Extended Bose–Hubbard model on the ladder with unequal legs at filling 1/2

Each site of the infinite ladder with unequal legs (one leg of A sites and one of B sites) holds any number of bosons, n = b†b. An A site (1/2 of all) has 2 AA bonds and 1 rung bond, and a B site has 2 BB bonds and 1 rung bond.
H = −Σ_AA K_ij − 2 Σ_BB K_ij − Σ_rung K_ij + (3/2) Σ_AA n_i n_j + 3 Σ_BB n_i n_j + (3/2) Σ_rung n_i n_j + Σ u_i, with K_ij = b_i†b_j + h.c. and u = (5/2)n(n − 1), to which B sites add 2n.
Bound e, the lowest energy per site at mean density ⟨n⟩ = 1/2.

Bounds and percentage ranges are rounded outwards (lower ends down, upper ends up). Gaps and other percentages come from the printed numbers.

Anderson's bound writes H as a sum of overlapping cluster Hamiltonians h, each at least its lowest level. A chemical potential handles the density: replacing u by v = u + 3n shifts e by 1.5. Each h conserves N = Σ n, so small N can be diagonalized (levels at or near the minimum are rounded down, to certified floors). For the tail of large N, h is bounded by a sum of one-site floors, since ±K_ij ≤ n_i + n_j, and n_i n_j ≥ 0.
An AA bond has h = −K₁₂ + (3/2)n₁n₂ + (1/3)(v₁ + v₂). On |1, 1⟩, |2, 0⟩ (symmetrized) it is [7/2, −2; −2, 11/3]. For N = 0…2 the lowest levels are 0, −0.0001, 1.582. For whole n the floor is (5/6)n² − (5/6)n ≥ 0 on each end, so h ≥ 0 for all N.
A BB bond has h = −2K₁₂ + 3n₁n₂ + 0.4(v₁ + v₂). On |1, 1⟩, |2, 0⟩ (symmetrized) it is [7, −4; −4, 6]. For N = 0…2 the lowest levels are 0, −0.0001, 2.469. For whole n the floor is n² − n ≥ 0 on each end, so h ≥ 0 for all N.
A rung bond, from A to B, has h = −K₁₂ + (3/2)n₁n₂ + (1/3)v₁ + 0.2v₂. On |0, 2⟩, |1, 1⟩, |2, 0⟩ it is [3, −√2, 0; −√2, 7/2, −√2; 0, −√2, 11/3]. For N = 0…2 the lowest levels are 0, −0.0001, 1.385. For whole n the floor is (5/6)n² − (5/6)n ≥ 0 on A and 0.5n² − 0.5n ≥ 0 on B, so h ≥ 0 for all N.
So e ≥ −1.5 + 1/2 × (−0.0001) + 1/2 × (−0.0001) + 1/2 × (−0.0001) ≥ −1.501.

For the star of bonds around an A site, let h be 0.68u − 0.33n at the centre, plus the mean of 0.24u − 0.35n − K + 1.5n n_centre over its 2 AA neighbours, plus 0.07u − 0.2n − 0.45K + 0.555n n_centre for its rung neighbour. For N = 0…5 the lowest levels are 0, −1.081, −1.3224, −1.321, −1.134, −0.769, and none is below −0.241 from there to N = 11. For whole n the floor is 1.7n² − 3.48n ≥ 0.92n − 2.7 on the centre, 0.3n² − 0.975n ≥ 0.92n − 2.985 on each of 2 tips and 0.175n² − 0.685n ≥ 0.92n − 3.65 on one tip, so h ≥ 0.92N − 12.32, which is at least −1.28 from N = 12 on.
For the star of bonds around a B site, let h be 0.73u − 0.75n at the centre, plus the mean of 0.2u + 0.34n − 2K + 3n n_centre over its 2 BB neighbours, plus 0.08u + 0.07n − 0.55K + 0.945n n_centre for its rung neighbour. For N = 0…5 the lowest levels are 0, −1.014, −1.0169, −0.684, −0.134, 0.591, and none is below 1.477 from there to N = 12. For whole n the floor is 1.825n² − 3.665n ≥ 1.2n − 3.04 on the centre, 0.25n² − 0.88n ≥ 1.2n − 4.32 on each of 2 tips and 0.2n² − 0.68n ≥ 1.2n − 4.4 on one tip, so h ≥ 1.2N − 16.08, which is at least −0.48 from N = 13 on.
The stars add up to H with u replaced by u − 0.61n, so e ≥ 0.305 + 1/2 × (−1.3224) + 1/2 × (−1.0169) ≥ −0.865.

Trial states bound e from above. The best Gutzwiller product of one-site states that was found has probabilities P(0), P(1), … ≈ 0.456, 0.482, 0.060, 0.002, <0.001, … with |⟨b⟩| = 0.73 on A, and 0.645, 0.319, 0.035, 0.001, <0.001, … with |⟨b⟩| = 0.61 on B. From its unrounded amplitudes, on-site energy 0.655, neighbours' interaction 0.687 and hopping −1.734 give e ≤ −0.392. Products of clusters of 2 sites, holding 1/2 of the AA bonds and 1/2 of the BB bonds, give −0.472. Matrix-product states of bond dimension 2, 4, 8 and 12 give −0.550, −0.639, −0.650 and −0.651.

In the table, a cluster's bonds first have equal weights within a class, each with its share of its ends. Then each u, n, K_ij and n_i n_j gets its own weight. The chemical potential is optimized for every entry. Sectors up to the listed N are certified one by one, on symmetric states, which hold the lowest level by Perron–Frobenius. A double star is a bond and every bond that touches it. 'With all neighbours' adds every adjacent site, and all bonds among them. A ball of radius 2 has the sites within two steps of one, and their bonds. An asterisk means that the tail's floor is reached, so a higher N could do better. Gaps from the reweighted bounds to −0.651 are relative to T = 1.74, the size of the hopping energy in the matrix-product state.
clusters | sites | N ≤ | states in the largest sector | e ≥ (equal) | e ≥ (reweighted) | gap | seconds
bonds | 2, 2, 2 | 24 | 25 | −1.501 | −1.501 | 49% | 0.2
stars | 4, 4 | 11 | 203 | −0.896 | −0.865* | 12% | 1
4-rings | 4 | 6 | 44 | −1.037 | −1.037 | 22% | 0.07
double stars | 6, 6, 6 | 16 | 10197 | −0.823 | −0.764* | 6.5% | 13
two 4-rings on one bond | 6 | 16 | 10317 | −0.821 | −0.784 | 7.6% | 4
bonds with all neighbours | 6, 6, 6 | 16 | 10317 | −0.825 | −0.761* | 6.3% | 14
balls of radius 2 | 8, 8 | 16 | 122991 | −0.774* | −0.743* | 5.3% | 120
4-rings with all neighbours | 8 | 16 | 122661 | −0.765* | −0.740* | 5.1% | 46
sections 5 sites long | 10 | 12 | 147322 | −1.142* | −1.042* | 22% | 43

For the 4-rings with all neighbours, leaving the weights of n, of u or of the bonds unoptimized gives −0.741, −0.743 or −0.762. With all weights free, also making equivalent sites agree on every P(n) up to n = 4 gives −0.727. Thus −0.727 ≤ e ≤ −0.651, and the Gutzwiller bound is too high by 14% to 20% of T.

With the hopping scaled by s, using reweighted stars:
s | e ≥ | Gutzwiller e ≤ | its largest |⟨b⟩|
1/4 | 0.380 | 0.501 | <0.01
1/2 | 0.027 | 0.397 | 0.68
3/4 | −0.401 | 0.026 | 0.72
5/4 | −1.350 (limited by the tail) | −0.837 | 0.72
3/2 | −1.844 | −1.300 | 0.71
2 | −2.837 | −2.263 | 0.71
As e is concave in s, the true hopping energy at s = 1 is at least (−2.837 + 0.651)/1 = −2.186 and at most (−0.651 − 0.38)/0.75 < −1.374.